Partition function of an Ising spin glass on a 3×6 square grid

Spins σ = ±1 on sites a to r have H = −ΣJσσ′ over 27 bonds.
J = 1: ag, ci, de, dj, ef, ek, fl, gh, hn, lr
J = −1: ab, bc, bh, cd, gm, hi, ij, io, jk, jp, kl, kq, mn, no, op, pq, qr
Bound ln Z at kT = 1.

Bounds are rounded outwards (lower ones down, upper ones up), and the gaps between them come from the printed numbers.

As a trial state, keep only the tree ag, bh, cd, ci, de, ef, fl, gh, gm, ij, jp, kq, lr, mn, no, op, pq. Correlations multiply along it, with t = tanh(1) = 0.7616, so the other bonds' J⟨σσ⟩ are: ab via gh, t³; bc via hgmnopji, t⁹; dj via ci, t³; ek via dcijpq, −t⁷; hi via gmnopj, −t⁷; hn via gm, t³; io via jp, t³; jk via pq, t³; kl via qpjicdef, t⁹; qr via pjicdefl, −t⁹. Gibbs–Bogoliubov adds (5t³ − 2t⁷ + t⁹)/T to 18 ln 2 + 17 ln cosh(1), so ln Z ≥ 21.848. Retuning the tree's correlations gives 23.082, with de moving most, to 0.32.

If a random tree contains each bond with probability ρ, then H is the mean of tree models with couplings J/ρ, and convexity bounds ln Z from above. With the two trees
ab, ag, bc, cd, ek, fl, gh, hi, hn, ij, io, jk, lr, mn, op, pq, qr
ab, bc, bh, ci, de, dj, ef, gh, gm, hn, ij, jk, jp, kl, kq, lr, no
equally likely, ln Z ≤ 18 ln 2 + 7 ln cosh(1) + 10 ln cosh(2) ≤ 28.764. Over all 380,160 spanning trees, ρ is the effective resistance: it runs from about 0.55 on ci to about 0.70 on ab. The unrounded values give 28.423.

Any n sites can hold Σρ ≤ n − 1, and within that limit the best ρ evens out |J|/ρ. The densest part is the whole graph, with Σ|J| = 27 for 17 tree bonds. So ln Z ≤ 18 ln 2 + 17 ln cosh(27/17) ≤ 28.389, whatever the signs.

Splitting Z by the relative signs of some spins merges them into one, which feels the sum of their fields. Each line bounds one branch's ln Z with its own best ρ, after any constant ΣJσσ′/T among the merged spins.
b = i: field −a − 2h − j − o; 17 ln 2 + ln cosh(2) + 5 ln cosh(8/5) + 9 ln cosh(14/9) + ln cosh(1) ≤ 26.431
b = −i: field −a − 2c + j + o; 17 ln 2 + ln cosh(2) + 10 ln cosh(8/5) + 5 ln cosh(7/5) ≤ 26.406
b = i = n: field −a − h − j − m − 2o; 16 ln 2 + ln cosh(2) + 9 ln cosh(14/9) + 4 ln cosh(3/2) + ln cosh(1) ≤ 24.425
b = i = −n: field −a − 3h − j + m; 16 ln 2 + ln cosh(3) + 3 ln cosh(5/3) + 8 ln cosh(3/2) + 3 ln cosh(1) ≤ 24.571
b = −i = n: field −a − 2c + h + j − m; 16 ln 2 + ln cosh(2) + 9 ln cosh(14/9) + 4 ln cosh(3/2) + ln cosh(1) ≤ 24.425
b = −i = −n: field −a − 2c − h + j + m + 2o; 16 ln 2 + 2 ln cosh(2) + 9 ln cosh(5/3) + 4 ln cosh(3/2) ≤ 26.240
b = i = n = g: field −j − 2m − 2o; 15 ln 2 + 2 ln cosh(2) + 9 ln cosh(14/9) + ln cosh(1) ≤ 21.635
b = i = n = −g: field −2a − 2h − j − 2o; 15 ln 2 + 3 ln cosh(2) + 9 ln cosh(14/9) + ln cosh(1) ≤ 22.960
b = i = −n = g: field −2h − j; 15 ln 2 + ln cosh(2) + 8 ln cosh(3/2) + 3 ln cosh(1) ≤ 19.868
b = i = −n = −g: field −2a − 4h − j + 2m; 15 ln 2 + ln cosh(4) + 2 ln cosh(2) + 8 ln cosh(3/2) + 3 ln cosh(1) ≤ 24.500
b = −i = n = g: field −2c + 2h + j − 2m; 15 ln 2 + 3 ln cosh(2) + 9 ln cosh(14/9) + ln cosh(1) ≤ 22.960
b = −i = n = −g: field −2a − 2c + j; 15 ln 2 + 2 ln cosh(2) + 9 ln cosh(14/9) + ln cosh(1) ≤ 21.635
b = −i = −n = g: field −2c + j + 2o; 15 ln 2 + 2 ln cosh(2) + 9 ln cosh(5/3) ≤ 22.125
b = −i = −n = −g: field −2a − 2c − 2h + j + 2m + 2o; 15 ln 2 + 5 ln cosh(2) + 9 ln cosh(5/3) ≤ 26.100
The table sums Z over these branches and those of further splits, giving each its own retuned tree for the lower bound. The spins are picked greedily for the upper bound, in an untimed search. Gaps are relative to ln Z − 18 ln 2, which by enumeration is 11.237.
spins merged | ln Z ≥ | ln Z ≤ | gap | time
bi | 23.148 | 27.112 | 35% | 0.2 s
bin | 23.211 | 26.655 | 31% | 0.3 s
bing | 23.256 | 26.387 | 28% | 0.5 s
bingd | 23.348 | 26.330 | 27% | 0.9 s
bingdk | 23.445 | 25.194 | 16% | 2 s
bingdkr | 23.695 | 24.099 | 3.6% | 2 s
bingdkrp | 23.706 | 23.917 | 1.9% | 2 s

Of ten rings of 4 bonds, bcih, dekj, eflk, hion and klrq are frustrated. Enumeration gives the levels −21 (×6), −19 (×30), −17 (×144), −15 (×616), … and ln Z = 23.714. Bethe's choice ρ = 1 gives 24.189, which the bounds already show to be too high. At other temperatures, without branching, ln Z is bounded as follows.
T | tree ≥ | exact | reweighted ≤
4 | 13.02 | 13.31 | 13.79
2 | 14.90 | 15.70 | 17.36
1/2 | 43.46 | 43.89 | 54.73
1/4 | 85.38 | 85.79 | 108.70